Three electrons in a harmonic trap with a dimple, in one dimension

Three electrons (ħ = m = 1) move in the continuum on the whole line, in the potential v(x) = 0.5x² − 2 exp(−x²/0.25). They have the softened Coulomb repulsion w(r) = 1/√(r² + 0.25). E is the lowest doublet, and E′ the lowest quartet.

Bounds, including those on v, orbital energies and Onsager's cost, are rounded outwards (lower ones down, upper ones up). Gaps and the percentage recovered come from the printed numbers.

Cutting the line at ±5 with Neumann conditions can only lower E, and v ≥ 12.499 outside. With one, two or three electrons out there, their repulsion dropped and the rest bounded as below, the energy is at least 0.260 + 12.499 = 12.759, −0.550 + 2 × 12.499 = 24.448 or 3 × 12.499 = 37.497. So a lower bound for |x| < 5 holds on the whole line, up to 12.759.

Inside the cuts, orbitals 1 to 6 have energies of at least −0.550, 1.288, 2.244, 3.311, 4.318, 5.338. Dropping w gives E ≥ −2 × 0.550 + 1.288 = 0.188.

Onsager: w is positive definite, so the three electrons with countercharges 0.7, 1.2 and 0.7 at −1, 0 and 1 have energy ≥ 0, self-terms included. In place of their repulsion, v gains 0.7w(|x + 1|) + 1.2w(|x|) + 0.7w(|x − 1|), at a cost of ½(3 + 0.7² + 1.2² + 0.7²)w(0) + 1.68w(1) + 0.49w(2) ≤ 7.161. The new levels inside the cuts give E ≥ 2 × 2.693 + 3.749 − 7.161 = 1.974, recovering 59% of w's effect (about 3.04).

A preliminary trial state gives E ≤ 3.24. Bazley's inequality w ≥ P[P(w + c)⁻¹P]⁻¹P − c holds for any projection P and shift c > 0. If P keeps the orbital products with energy under the cutoff 3.24 + 3c, all others stay at or above 3.24, and a finite matrix gives the bound. Projected singly, the pairs in the orbitals (1,1,2), even or odd under exchange, would trade means for harmonic means:
pair | number | ⟨w⟩ | 1/⟨1/(w + 0.5)⟩ − 0.5
(1,1) even | 1 | 1.411 | 1.294
(1,2) odd | 1.5 | 1.010 − 0.195 ≈ 0.815 | 0.746
(1,2) even | 0.5 | 1.010 + 0.195 ≈ 1.205 | 1.061
First order is about 0.188 + 1.411 + 1.5 × 0.815 + 0.5 × 1.205 ≈ 3.424. The cutoff 4.74 keeps eleven doublets and gives 3.162. The best trial state's main configurations in the first eight orbitals have these uncertified weights.
orbitals | energy | in that matrix's lowest state | in the best trial state
(1,1,2) | −2 × 0.550 + 1.288 = 0.188 | 0.9273 | 0.9157
(1,1,4) | −2 × 0.550 + 3.311 = 2.211 | 0.0437 | 0.0471
(1,2,3) | −0.550 + 1.288 + 2.244 = 2.982 | 0.0287 | 0.0347
(1,2,5) | −0.550 + 1.288 + 4.318 = 5.056 | left out | 0.0006
(2,2,4) | 2 × 1.288 + 3.311 = 5.887 | left out | 0.0006
(1,1,6) | −2 × 0.550 + 5.338 = 4.238 | 0.0003 | 0.0003
(2,3,3) | 1.288 + 2 × 2.244 = 5.776 | left out | 0.0003
all others | – | under 0.0005 | 0.0007

Rayleigh–Ritz with walls at ±5 gives upper bounds, and gaps are relative to w's effect, 3.04.
c | cutoff | Neumann states | lower | upper | gap | time
0.5 | 4.74 | 11 | 3.162 | 3.242 | 2.6% | 30 ms
1.5 | 7.74 | 35 | 3.212 | 3.234 | 0.72% | 30 ms
3 | 12.24 | 133 | 3.2251 | 3.2294 | 0.14% | 40 ms
7 | 24.24 | 818 | 3.22809 | 3.22851 | 0.014% | 0.30 s
At the fixed cutoff 12.24, c = 0.15 gives 3.2142, c = 1.5 gives 3.2226, c = 3 gives 3.2251 and c = 3.3 gives only the omitted states' 12.24 − 3 × 3.3 = 2.34. Altogether 3.22809 ≤ E ≤ 3.22851.

The same method encloses the other state.
state | bound without w (inside the cuts) | main orbitals and weight | lower | upper | minus E
lowest quartet | 2.982 | (1,2,3), 95% | 4.980884 | 4.980945 | [1.752374, 1.752855]

Other repulsions give:
w | E | E′ − E
0.1/√(r² + 0.25) | [0.51196, 0.51199] | [2.68111, 2.68116]
0.25/√(r² + 0.25) | [0.98728, 0.98735] | [2.51504, 2.51515]
0.5/√(r² + 0.25) | [1.75990, 1.76010] | [2.24755, 2.24785]
1.5/√(r² + 0.25) | [4.5873, 4.5889] | [1.31740, 1.31930]